30 particles with the Yukawa repulsion exp(−2r)/r in a periodic 2D cell

30 identical classical particles lie in a periodic cell of area 30, which is a 1 : √2 rectangle. They and their images interact by v(r) = exp(−2r)/r. Enclose e₀, the least value of the energy per particle e.

Bounds, including those on the frustration, are rounded outwards (lower ones down, upper ones up). Gaps come from the printed bounds.

The edges are 4.606, 6.514, and the wave exp(2πik·x) with indices (n₁ n₂) has k² = q/42.426, where q = 2n₁² + n₂². Take Ewald's split v = s + w with s = ∫ exp(−τr²) exp(−1/τ) dτ/√(πτ) over τ > π, and let a hat denote the Fourier transform. Then e = b + ½ Σ s(r) + ½ Σ m ŵ(k). The first sum is over a particle's partners and images, averaged over particles, and the second over k ≠ 0, with m = |Σ exp(2πik·x)|²/900. The constant is b = [ŵ(0) − w(0)]/2 = 0.36505. Both sums are nonnegative, so e₀ ≥ 0.3650.

A Bravais lattice fits if its reciprocal basis has integer indices with determinant ±30. The best found are:
basis | q | first three r (partners) | ½ Σ s | ½ Σ m ŵ | e, at most
(2 −6) (5 0) | 44, 50 | 1.018 (2), 1.086 (2), 1.128 (2) | 0.01591 | 0.01388 | 0.39484
(3 5) (3 −5) | 43, 43 | 1.007 (4), 1.303 (2), 1.535 (2) | 0.018555 | 0.016031 | 0.39964
(4 −3) (2 6) | 41, 44 | 0.983 (2), 1.018 (2), 1.382 (2) | 0.019385 | 0.016704 | 0.40114
(1 6) (5 0) | 38, 50 | 0.946 (2), 1.086 (2), 1.266 (2) | 0.02007 | 0.01723 | 0.40235
None of 304 numerical descents beats the first.

Following Delsarte and Yudin, move a function g(x) = Σ g_k cos(2πk·x)/30 from the first sum to the second. Both stay nonnegative if g lies below s summed over images and g_k ≥ −ŵ(k), and the bound rises by [g₀ − g(0)]/2. Linear programs find g, and Taylor bounds on boxes prove the inequality. Gaps are relative to the 0.0298 between b and the upper bound. Unused waves have g_k = 0, so their ½ Σ m ŵ is dropped, which is listed for the best trial on the same scale. The relaxed (dual) optimum can give an unused wave an impossible m ≤ −0.002, and the first with k² < 5.5 is named.
q up to | waves | lower bound | gap | dropped | violated | seconds
12 | 30 | 0.3687 | 88% | 47% | m(0 4) = −0.22 | 0.1
27 | 64 | 0.3784 | 55% | 47% | m(2 5) = −0.43 | 0.3
44 | 100 | 0.3799 | 50% | 23% | m(5 3) = −0.059 | 0.3
89 | 202 | 0.39363 | 4.1% | under 0.1% | m(4 8) = −0.059 | 0.6
139 | 314 | 0.39407 | 2.6% | under 0.1% | m(5 10) = −0.17 | 0.9
211 | 472 | 0.39411 | 2.4% | under 0.1% | m(3 14) = −0.086 | 1.2
So 0.39411 ≤ e₀ ≤ 0.39484.

Some waves of the best certificate, with m averaged over those related by symmetry (uncertified; 0 means zero within the solvers' tolerance):
indices | number | q | k | ŵ | ŵ + g_k | m, relaxed | m, trial
(0 1) | 2 | 1 | 0.154 | 1.06 | 1.10 | 0 | 0
(1 0) | 2 | 2 | 0.217 | 0.867 | 0.899 | 0 | 0
(1 1) | 4 | 3 | 0.266 | 0.720 | 0.747 | 0 | 0
(3 4) | 4 | 34 | 0.895 | 0.0181 | 0.00583 | 0 | 0
(0 6) | 2 | 36 | 0.921 | 0.0149 | 0.00422 | 0 | 0
(4 2) | 4 | 36 | 0.921 | 0.0149 | 0.00298 | 0 | 0
(1 6) | 4 | 38 | 0.946 | 0.0123 | 0.0023 | 0 | 0
(4 3) | 4 | 41 | 0.983 | 0.00929 | 5.7×10⁻⁵ | 0 | 0
(3 5) | 4 | 43 | 1.007 | 0.00770 | 0 | 0.076 | 0
(2 6) | 4 | 44 | 1.018 | 0.00701 | 0 | 0.23 | 0.50
(4 4) | 4 | 48 | 1.064 | 0.00485 | 0 | 0.33 | 0
(0 7) | 2 | 49 | 1.075 | 0.00443 | 0 | 0.11 | 0
(5 0) | 2 | 50 | 1.086 | 0.00404 | 0 | 0.21 | 1
(1 7) | 4 | 51 | 1.096 | 0.00369 | 0 | 0.19 | 0
(5 1) | 4 | 51 | 1.096 | 0.00369 | 0 | 0.20 | 0
(3 6) | 4 | 54 | 1.128 | 0.00281 | 0 | 0.20 | 0.50
(5 2) | 4 | 54 | 1.128 | 0.00281 | 0 | 0.092 | 0
(2 7) | 4 | 57 | 1.159 | 0.00215 | 0 | 0.033 | 0
(4 5) | 4 | 57 | 1.159 | 0.00215 | 0.00036 | 0 | 0
(5 3) | 4 | 59 | 1.179 | 0.00180 | 0.00025 | 0 | 0
Over all waves, and from unrounded values, the trial's ½ Σ (ŵ + g_k) m is 2% of the gap, and its pairs' s − g is the rest.

The infinite triangular crystal has e = 0.393543. This cell provably frustrates it, by between 0.00056 and 0.0013 per particle.